Certified bond orders and charges of a C₁₁H₁₁ anion with one square in the Hubbard model

The neutral parent is C₁₁H₁₁, with the SMILES [CH2]C=C(C=C)C1=CC(C=C)=C1. Its 11 carbons, numbered in that order, have one π orbital each, and the 11 bonds are 1–2–3–4–5, 6–7–8–9–10, 3–6, 6–11 and 8–11. The Hamiltonian is H = −t Σ hᵢⱼ + U Σ nᵢ↑nᵢ↓, where hᵢⱼ = Σσ (c†ᵢσ cⱼσ + h.c.) hops along a bond. Here t = 1 and U = 1, so energies are in units of t.

Consider the lowest state of this finite lattice model with 12 π electrons and total spin S = Sᶻ = 0, or the equal mixture if there are several. We bound its expectation values of 12 local operators X, such as h₁₂, n₇, n₁↑n₁↓ and S₁·S₂. A bond's order is ⟨hᵢⱼ⟩/2.

Bounds are rounded outwards (lower ones down, upper ones up). Ratios and percentages come from the printed numbers.

The Hückel levels are ±2.351, ±1.776, ±1.107, ±1, ±0.306 and 0, so 12 free electrons close a shell below a gap of 0.306. Atom by atom, the frontier orbitals are (0, 0, 0, 0, 0, 0, 0.71, 0, 0, 0, −0.71) at 0 and (0.40, −0.12, −0.36, −0.12, 0.40, 0.36, 0.13, −0.39, −0.13, 0.43, 0.13) at 0.306. A Lanczos vector of spin 0 over 213,444 determinants shows that the lowest singlet has ⟨H⟩ ≤ −9.9311, against −9.7129 for the best determinant found, a correlation energy of 0.2182. So that singlet's ⟨X⟩ lies between the least and greatest values over all moments that obey its ceiling on ⟨H⟩, make ⟨A†B⟩ a positive semidefinite matrix, and have ⟨A†Z⟩ = 0 for Z = Σnᵢ − 12 and the total Sᶻ and S⁺. They are also invariant under spin rotations and the four permutations of the atoms that preserve H. A and B run over 1, cᵢσ, nᵢ, nᵢ↑nᵢ↓, cᵢ↑cᵢ↓ and the spins Sᵢ and the families below, together with adjoints, spin-rotated images and i ↔ j.

level | added | moments | ⟨H⟩ ≥ | room under the ceiling | room/correlation energy | seconds for all X
1 | nᵢ↓cᵢ↑ on the 11 atoms | 330 | −10.2733 | 0.3422 | 157% | 5.0
2 | Sᶻᵢcⱼ↑ + S⁻ᵢcⱼ↓ on the 11 bonds | 620 | −10.0843 | 0.1532 | 70% | 14
3 | Sᶻᵢcₖ↑ + S⁻ᵢcₖ↓ on the 12 pairs i, k two bonds apart; nᵢcⱼ↑ on the 11 bonds; c†ᵢσ cⱼσ′ and cᵢσ cⱼσ′ on the 11 bonds | 1897 | −9.9927 | 0.0616 | 28% | 190
4 | stationarity conditions, ⟨[H, A†B]⟩ = 0, true of any eigenstate, for A and B of the form cᵢ↑ or nᵢ↓cᵢ↑ | 1970 | −9.9912 | 0.0601 | 28% | 220

Each end of each interval on ⟨X⟩ has its own verified certificate.

X | free electrons | level 1 | level 2 | level 3 | level 4 | symmetry-averaged trial state
h₁₂ | 1.761 | [1.20, 1.92] | [1.37, 1.86] | [1.493, 1.811] | [1.574, 1.748] | 1.721
h₂₃ | 0.900 | [0.48, 1.30] | [0.63, 1.21] | [0.732, 1.114] | [0.841, 1.011] | 0.885
h₃₆ | 1.294 | [0.32, 1.64] | [0.64, 1.53] | [0.857, 1.444] | [0.972, 1.329] | 1.283
h₆₇ | 0.854 | [0.43, 1.26] | [0.59, 1.16] | [0.685, 1.057] | [0.792, 0.963] | 0.841
h₇₈ | 1.040 | [0.49, 1.29] | [0.66, 1.20] | [0.798, 1.140] | [0.889, 1.060] | 1.028
h₁₂ − h₆₇ | 0.907 | [0.13, 1.32] | [0.35, 1.16] | [0.514, 1.059] | [0.643, 0.935] | 0.880
n₃ | 1.000 | [0.62, 1.54] | [0.75, 1.39] | [0.846, 1.265] | [0.963, 1.167] | 1.000
n₇ | 1.500 | [0.78, 1.60] | [0.92, 1.56] | [1.019, 1.518] | [1.044, 1.472] | 1.460
n₁↑n₁↓ | 0.250 | [0.02, 0.51] | [0.07, 0.40] | [0.117, 0.329] | [0.167, 0.282] | 0.193
n₇↑n₇↓ | 0.562 | [0.01, 0.63] | [0.09, 0.60] | [0.157, 0.562] | [0.169, 0.529] | 0.510
S₁·S₂ | −0.291 | [−0.61, 0.61] | [−0.47, −0.21] | [−0.422, −0.262] | [−0.376, −0.307] | −0.362
S₆·S₇ | −0.068 | [−0.64, 0.64] | [−0.33, 0.06] | [−0.216, −0.022] | [−0.206, −0.034] | −0.075

Level 1 proves that bond 1–2 has a higher order than 6–7. Level 3 proves that atom 7 has a negative π charge. Level 4 proves that the interaction lowers ⟨S₁·S₂⟩. No level proves that the interaction lowers ⟨n₁↑n₁↓⟩, as in the trial state. Subtracting level 4's intervals of h₁₂ and h₆₇ would give [0.611, 0.956], 1.18 times as wide as bounding the difference itself. Stationarity narrows the intervals by 11% for n₇↑n₇↓ up to 57% for S₁·S₂.

A worse trial state raises the ceiling. At level 3 the interval for h₆₇ then grows like this:

ceiling raised by | room | interval | width/√room
0 | 0.0616 | [0.685, 1.057] | 1.5
0.06 | 0.1216 | [0.598, 1.117] | 1.5
0.2 | 0.2616 | [0.451, 1.204] | 1.5
0.9 | 0.9616 | [0.004, 1.373] | 1.4

From the first row to the third, the width goes as the room to the power 0.49, near the ½ expected if the least energy at fixed ⟨X⟩ is quadratic in ⟨X⟩.